Replacing the long-range repulsion in maleic anhydride by a short-range lower bound

The molecule is C₄H₂O₃, with the SMILES O=C1C=CC(=O)O1. Its seven heavy atoms, numbered in that order, have one π orbital each, and the seven bonds are 1–2–3–4–5–6, 2–7 and 5–7. The Hamiltonian is H = −t Σ hᵢⱼ + Σ εᵢnᵢ + U Σ nᵢ↑nᵢ↓ + Σ Vᵢⱼ(nᵢ − zᵢ)(nⱼ − zⱼ), where hᵢⱼ = Σσ (c†ᵢσ cⱼσ + h.c.) hops along a bond. Here t = 2.4 eV and U = 11.26 eV. The site energy εᵢ is −4 eV on oxygens 1 and 6, −12 eV on oxygen 7, and 0 elsewhere. The core charge zᵢ is 2 on atom 7, and 1 elsewhere. The geometry is idealized as flat, with bonds of 1.4 Å, regular rings and radial bonds from the rings. The last sum has each pair of atoms once. At r Å apart, Vᵢⱼ is Ohno's form U/√(1 + (Ur/14.4)²) rounded to 0.01 eV, which at the shortest distances gives 7.59 eV at 1.40 Å, 5.54 eV at 2.265 Å and 5.14 eV at 2.49 Å.

E₀ is the lowest energy of this finite Pariser–Parr–Pople model with eight π electrons. How much of the repulsion can a short-range model keep, while staying below it as an operator?

Bounds are rounded outwards (lower ones down, upper ones up), and the uniform repulsion W is rounded down. Errors come from the printed numbers.

Up to one-body terms the repulsion is ½Σᵢⱼ Vᵢⱼnᵢnⱼ, with Vᵢᵢ = U. Its rows for inequivalent atoms are:
atom 1: 11.26, 7.59, 5.14, 3.75, 3.75, 2.83, 5.14
atom 2: 7.59, 11.26, 7.59, 5.54, 5.54, 3.75, 7.59
atom 3: 5.14, 7.59, 11.26, 7.59, 5.54, 3.75, 5.54
atom 7: 5.14, 7.59, 5.54, 5.54, 7.59, 5.14, 11.26

Put xᵢ = nᵢ − ρᵢ, with ρ = (1.41, 0.75, 0.97, 0.97, 0.75, 1.41, 1.74) rounded from the symmetry-averaged density of H's numerical ground state, so that Σxᵢ = 0; all eigenvalues below are on such neutral vectors. If V − W is positive semidefinite on them, dropping ½x·(V − W)x can only lower the energy. This is Onsager's argument, and it leaves the repulsion W and a one-body potential. The simpler model's ground state, tried in the full H, also gives an upper bound. A uniform on-site W can be as large as V's least eigenvalue, 2.159 eV, whose charge pattern is (0.15, −0.56, 0.16, 0.16, −0.56, 0.15, 0.52). With W = 2.15 eV, the dropped term's mean in H's numerical ground state is spread over V's eigenvectors as follows.

eigenvalue v | ⟨x²⟩ along it | ½(v − 2.15)⟨x²⟩
2.159 | 0.5408 | 0.002
2.166 | 0.6791 | 0.005
3.840 | 0.5615 | 0.474
5.666 | 0.3098 | 0.545
7.853 | 0.1561 | 0.445
11.814 | 0.1399 | 0.676

A small semidefinite program then chooses, for each of two ranges, a W that is positive semidefinite on neutral vectors and makes that mean nearly least, and V − W ⪰ 0 is checked exactly after rounding. The table has one entry of each symmetry class where some W isn't 0.

atom or pair | V | W on-site | W up to one bond
1 | 11.26 | 5.75 | 5.32
2 | 11.26 | 0.16 | 3.44
3 | 11.26 | 2.89 | 5.34
7 | 11.26 | 4.31 | 5.25
1–2 | 7.59 | 0 | 1.19
2–3 | 7.59 | 0 | 0.86
2–7 | 7.59 | 0 | 1.45
3–4 | 7.59 | 0 | 2.30

Each interacting model's energy is certified by Cholesky factorization in every spin sector, in about 0.1 s. The best determinant found gives −35.276 eV, which is 0.770 eV above the last row's upper bound. Errors are measured from that bound, as shares of this correlation energy.

W | largest eigenvalue of V − W | dropped term's mean in H's state | Σ⟨nᵢ↑nᵢ↓⟩ in the simpler model | E₀ ≥ | E₀ ≤ | lower bound's error
none (Hartree) | 11.81 | 4.714 | 2.39 | −41.722 | −34.555 | 737%
uniform on-site | 9.66 | 2.147 | 2.26 | −38.507 | −35.610 | 320%
on-site | 8.97 | 1.335 | 2.22 | −37.597 | −35.758 | 201%
up to one bond | 6.00 | 0.737 | 2.22 | −36.848 | −35.969 | 104%
all of V | 0.00 | 0.000 | 2.19 | −36.047 | −36.046 | –

Cutting V off in the fluctuations x, while keeping the one-body potential, isn't safe. Taking U alone or U and the bonds' Vᵢⱼ as W leaves least eigenvalues of −9.10 and −9.92 eV in V − W, and gives energies of about −29.087 and −37.109 eV, the first of which is above E₀.